Delsarte–Yudin and Cohn–Woo three-point bounds for 72 particles on the sphere S⁷ with the Yukawa repulsion exp(−3r)/r

N = 72 classical particles lie on the unit sphere in ℝ⁸, and r is the chord between two. The energy E sums exp(−3r)/r over all 2556 pairs, and E₀ is its minimum.

Bounds are rounded outwards (lower ones down, upper ones up). The percentages that pairs and triples leave or close come from the printed bounds.

Write exp(−3r)/r as f(t), with t = x·y = 1 − r²/2. The zonal polynomials of S⁷ are P₁ = t, P₂ = (8t² − 1)/7, P₃ = (10t³ − 3t)/7, P₄ = (40t⁴ − 20t² + 1)/21, P₅ = (56t⁵ − 40t³ + 5t)/21, … By the addition theorem, each structure factor S_k = 1 + (1/36) Σ_pairs P_k(t) is a sum of squares. For h = Σ c_k P_k,
E = 2592 c₀ − 36 h(1) + Σ_pairs (f − h) + 36 Σ_(k≥1) c_k S_k,
so E₀ ≥ 2592 c₀ − 36 h(1) if h ≤ f and c₁, c₂, … ≥ 0.

Where should h touch f? The uniform moments are ⟨t^j⟩ = 0, 1/8, 0, 3/80, 0, … If S₁ to S_m vanished, a particle's 71 partners would have Σ t^j = 72⟨t^j⟩ − 1 = −1, 8, −1, 17/10, −1, … up to j = m. Rule m, the Gauss or Radau quadrature for these sums, puts w partners at each root t of a polynomial. As f's derivatives are nonnegative, its Hermite interpolant there is an h ≤ f. Each has c_k ≥ 0, and proves E₀ ≥ 36 Σ w f. The last column is the rule's own 1 + Σ w P_(m+1)(t), which no real configuration can make negative. All entries are calculated from the unrounded t and w.
m | polynomial | t (w) | f(t) | lower bound | S_(m+1)
1 | 71t + 1 | −0.014 (71) | 0.009794 | 25.0 | −9.1
2 | (t + 1)(10t − 1) | −1 (7.36), 1/10 (63.64) | 0.001239, 0.01332 | 30.83 | −9.0
3 | 9t² + t − 1 | −0.393 (31.14), 0.282 (39.86) | 0.004003, 0.02294 | 37.407 | −1.3
4 | (t + 1)(10t² − 1) | −1 (1), −0.316 (35), 0.316 (35) | 0.001239, 0.004741, 0.02561 | 38.287 | 0
The rule for m = 5 is the same. Rule 4 has S₆ = 3.7, S₇ = 0, S₈ = 1.1, S₉ = 0, S₁₀ = 2.3, and nothing negative up to k = 18, so by duality those degrees add nothing.

For an explicit h of degree 4, round the nodes to −1, −0.3, −0.3, 0.3, 0.3 (doubled where h is tangent). Calculated unrounded and shown to 6 decimals, f's divided differences are
order 0: 0.001239, 0.004917, 0.004917, 0.024285, 0.024285
order 1: 0.005253, 0.011039, 0.032281, 0.078921
order 2: 0.008265, 0.035404, 0.077734
order 3: 0.020876, 0.07055
order 4: 0.038211
h = 0.001239 + 0.005253(t + 1) + 0.008265(t + 1)(t + 0.3) + 0.020876(t + 1)(t + 0.3)² + 0.038211(t + 1)(t + 0.3)²(t − 0.3)
= 0.009819 + 0.025931t + 0.049691t² + 0.07055t³ + 0.038211t⁴
= 0.017464 + 0.047096 P₁ + 0.060197 P₂ + 0.049385 P₃ + 0.020061 P₄.
Here f − h = (t + 1)(t + 0.3)²(t − 0.3)² f⁽⁵⁾(ξ)/120 ≥ 0, h(1) = 0.1942 and E₀ ≥ 38.27.

Could real particles follow rule 4? Call its shells A, B, C. The polynomials ℓ_a = Σ ℓ_ak P_k that are 1 on shell a and 0 on the others are 0.0278 + 0.9722 P₂, 0.4422 − 1.5811 P₁ − 2.0233 P₂, 0.53 + 1.5811 P₁ + 1.0511 P₂. Sums of their products would be uniform averages, so a pair in shell c, at t, would carry 72 Σ ℓ_ak ℓ_bk P_k(t)/n_k − ℓ_a(1)δ_bc − ℓ_b(1)δ_ac triangles with the other sides a and b, where n_k = 1, 8, 35 counts harmonics. The table uses the unrounded t and ℓ, and takes each triangle on one of its sides.
ab on c | Gram determinant | count
AA on A | −4 | 0
AB on A | −1.732 | 0
AC on A | −0.468 | 0
BB on A | −0.4 | 0
BC on A | 0 | 35
CC on A | −0.4 | 0
BB on B | 0.637 | 13.047
BC on B | 0.763 | 20.953
CC on B | 0.637 | 13.047
CC on C | 0.763 | 20.953
The counts aren't all integers.

For three distinct particles x, y, z let u = x·y, v = x·z, p = y·z − uv and q = (1 − u²)(1 − v²). The zonal polynomials of the azimuths about x become Q₀ = 1, Q₁ = p, Q₂ = (7p² − q)/6, Q₃ = (3p³ − pq)/2, Q₄ = (33p⁴ − 18p²q + q²)/16, Q₅ = (143p⁵ − 110p³q + 15pq²)/48, … Averaged over triples, M_k[i, j] = 70⟨u^i v^j Q_k⟩ + ⟨u^(i+j) (1 − u²)^k⟩ is positive semidefinite, by the same addition theorem, and the Gram determinant requires q ≥ p². A semidefinite program adds this up to total degree D, and interval arithmetic verifies its bound.
D | moments | nearest shells t (w) with w > 0.06, uncertified | lower bound | seconds
8 | 40 | −1 (1), −0.32 (35), 0.32 (35) | no gain | 0.4
10 | 66 | −1 (1), −0.32 (35), 0.32 (35) | no gain | 0.9
12 | 101 | −1 (1), −0.32 (35), 0.32 (35) | no gain | 2.2
14 | 146 | −1 (1), −0.32 (35), 0.32 (35) | no gain | 7.2

The best of 1000 numerical descents has, numerically, the same distances around every particle. Its pairs lie at t = −1 (×36), −5/14 (×504), −2/7 (×756), 2/7 (×756), 5/14 (×504), where f = 0.001239, 0.004332, 0.005078, 0.02319, 0.02938. Its verified energy gives 38.287 ≤ E₀ ≤ 38.408. Random positions average 53.05, so the correlation energy (the amount that the upper bound saves) is 14.64. Pairs alone leave 0.83% of the correlation energy. Triples close 0% of that at D = 8, 0% at D = 10, 0% at D = 12 and 0% at D = 14, leaving 0.83%.